Does a stack of three dielectric layers reflect at every angle up to 90°?

An infinite stack of period 1 has thicknesses d = 0.6, 0.2 and 0.2 and permittivities ε = 10, 16 and 2. Let ν be the period over the vacuum wavelength, and λ = (2πν)². Light that has angle θ in vacuum obeys −(p u′)′ = λ w u, with p = 1 and w = ε − sin²θ for TE waves, or p = 1/ε and w = 1 − sin²θ/ε for TM waves. The first gap runs from ν₁ to ν₂. Is any frequency in it for both polarizations and all θ ≤ 90°?

Bounds are rounded outwards (lower ones down, upper ones up). Percentages come from the printed numbers.

As θ grows w falls, so by min–max every edge rises, and only ν₂ at 0° and ν₁ at 90° matter. At 0° the two polarizations have the same bands, so start there with TE. The edges are the two lowest antiperiodic eigenvalues λⱼ = 1/xⱼ, and by Hadamard's theorem the period's transfer matrix has (2 + tr T)/4 = Π(1 − λxⱼ). A layer with r = d/p, m = wd and φ² = λrm multiplies (u, pu′) by [[cos φ, r sin φ/φ], [−λm sin φ/φ, cos φ]]. The running product T is a power series with exact rational coefficients, shown here cut short and rounded:

through layer | r | m | T₁₁ | T₁₂ | T₂₁ | T₂₂
1 | 0.6 | 6 | 1 − 1.8λ + 0.54λ² | 0.6 − 0.36λ | −6λ + 3.6λ² | 1 − 1.8λ + 0.54λ²
2 | 0.2 | 3.2 | 1 − 3.32λ + 1.9811λ² | 0.8 − 0.93333λ | −9.2λ + 11.621λ² | 1 − 4.04λ + 2.4899λ²
3 | 0.2 | 0.4 | 1 − 5.2λ + 4.4629λ² | 1 − 1.776λ | −9.6λ + 13.323λ² | 1 − 4.4λ + 3.0293λ²

The full, unrounded product has
(2 + tr T)/4 ≈ 1 − 2.4 λ + 1.873067 λ² − 0.5719040 λ³ + 0.09244061 λ⁴ − 0.009233249 λ⁵ + …

The xⱼ are the Green's operator's eigenvalues, all positive, and Newton's identities give its traces sₙ = Σ xⱼⁿ:
s₁ = Σr Σm/4 = 1×9.6/4 = 2.4
s₂ ≈ 2.4 s₁ − 1.873067 × 2 ≈ 2.013866
s₃ ≈ 2.4 s₂ − 1.873067 s₁ + 0.5719040 × 3 ≈ 2.053630
s₄ ≈ 2.4 s₃ − 1.873067 s₂ + 0.5719040 s₁ − 0.09244061 × 4 ≈ 2.159413
s₅ ≈ 2.4 s₄ − 1.873067 s₃ + 0.5719040 s₂ − 0.09244061 s₁ + 0.009233249 × 5 ≈ 2.312051

Since x₁ ≤ s₁, ν₁ ≥ 0.102 (Lyapunov, Krein). The ratio sₙ/sₙ₋₁ bounds x₁ from below, being a weighted mean of the xⱼ. Likewise the roots of (s₃ − xs₂)(s₅ − xs₄) = (s₄ − xs₃)² are Ritz values, and bound x₁ and x₂ from below. From these s₂ to s₅, x² − 1.68624x + 0.647266 ≈ 0, so x₁ ≥ 1.0952 and x₂ ≥ 0.590. Each leaves less of s₅ for the other: x₁⁵ + x₂⁵ ≤ s₅, with x₂ ≤ x₁, gives x₁ ≤ 1.1751 and x₂ ≤ 0.941. The exact traces confirm all four. Without rounding, in terms of ν = 1/(2π√x), and ending at other traces, against a true gap of about 0.0254336 (uncertified, from the roots of 2 + tr T):

last trace | ν₁ | ν₂ | share of the gap proved
1 | ≥ 0.102 | ≥ 0.145 | none
2 | [0.133, 0.174] | ≥ 0.158 | none
3 | [0.141, 0.158] | ≥ 0.159 | 3.93%
4 | [0.144, 0.155] | [0.160, 0.422] | 19.7%
5 | [0.1468, 0.1521] | [0.164, 0.208] | 46.8%
6 | [0.14871, 0.14970] | [0.1709, 0.1784] | 83.4%
7 | [0.14909, 0.14920] | [0.1739, 0.1751] | 97.1%
8 | [0.149135, 0.149147] | [0.17448, 0.17464] | 99.6%
9 | [0.1491397, 0.1491408] | [0.174562, 0.174583] | 99.95%

For TM at 90°:

through layer | r | m | T₁₁ | T₁₂ | T₂₁ | T₂₂
1 | 6 | 0.54 | 1 − 1.62λ + 0.4374λ² | 6 − 3.24λ | −0.54λ + 0.2916λ² | 1 − 1.62λ + 0.4374λ²
2 | 3.2 | 0.1875 | 1 − 3.648λ + 2.0443λ² | 9.2 − 10.544λ | −0.7275λ + 0.7761λ² | 1 − 3.045λ + 1.6584λ²
3 | 0.4 | 0.1 | 1 − 3.959λ + 2.4297λ² | 9.6 − 11.949λ | −0.8275λ + 1.1561λ² | 1 − 3.985λ + 2.7799λ²

The full, unrounded product has
(2 + tr T)/4 ≈ 1 − 1.986 λ + 1.302407 λ² − 0.3389248 λ³ + 0.04704313 λ⁴ − 0.004051750 λ⁵ + …

s₁ = Σr Σm/4 = 9.6×0.8275/4 = 1.986
s₂ ≈ 1.986 s₁ − 1.302407 × 2 ≈ 1.339382
s₃ ≈ 1.986 s₂ − 1.302407 s₁ + 0.3389248 × 3 ≈ 1.090207
s₄ ≈ 1.986 s₃ − 1.302407 s₂ + 0.3389248 s₁ − 0.04704313 × 4 ≈ 0.9056627
s₅ ≈ 1.986 s₄ − 1.302407 s₃ + 0.3389248 s₂ − 0.04704313 s₁ + 0.004051750 × 5 ≈ 0.7595338

From these s₂ to s₅, x² − 1.22344x + 0.319653 ≈ 0, so x₁ ≥ 0.84527 and x₂ ≥ 0.378. Then x₁ ≤ 0.94455 and x₂ ≤ 0.801. The exact traces confirm all four. Without rounding, in terms of ν = 1/(2π√x), and ending at other traces, against a true gap of about 0.01757:

last trace | ν₁ | ν₂ | share of the gap proved
1 | ≥ 0.112 | ≥ 0.159 | none
2 | [0.147, 0.194] | ≥ 0.175 | none
3 | [0.156, 0.177] | ≥ 0.176 | none
4 | [0.161, 0.175] | [0.177, 0.566] | 11.4%
5 | [0.1637, 0.1732] | [0.177, 0.259] | 21.6%
6 | [0.1671, 0.1706] | [0.181, 0.195] | 59.2%
7 | [0.16864, 0.16909] | [0.1854, 0.1874] | 92.8%
8 | [0.168823, 0.168871] | [0.18628, 0.18654] | 99.1%
9 | [0.1688427, 0.1688476] | [0.186398, 0.186430] | 99.9%

So ν₁ at 90° lies in [0.1688427, 0.1688476] for TM, and nine traces likewise put it in [0.15619, 0.15621] for TE, against [0.174562, 0.174583] for ν₂ at 0°. Hence 0.1688476 < ν < 0.174562 is in the gap throughout, which is 22% of the gap proved at 0°.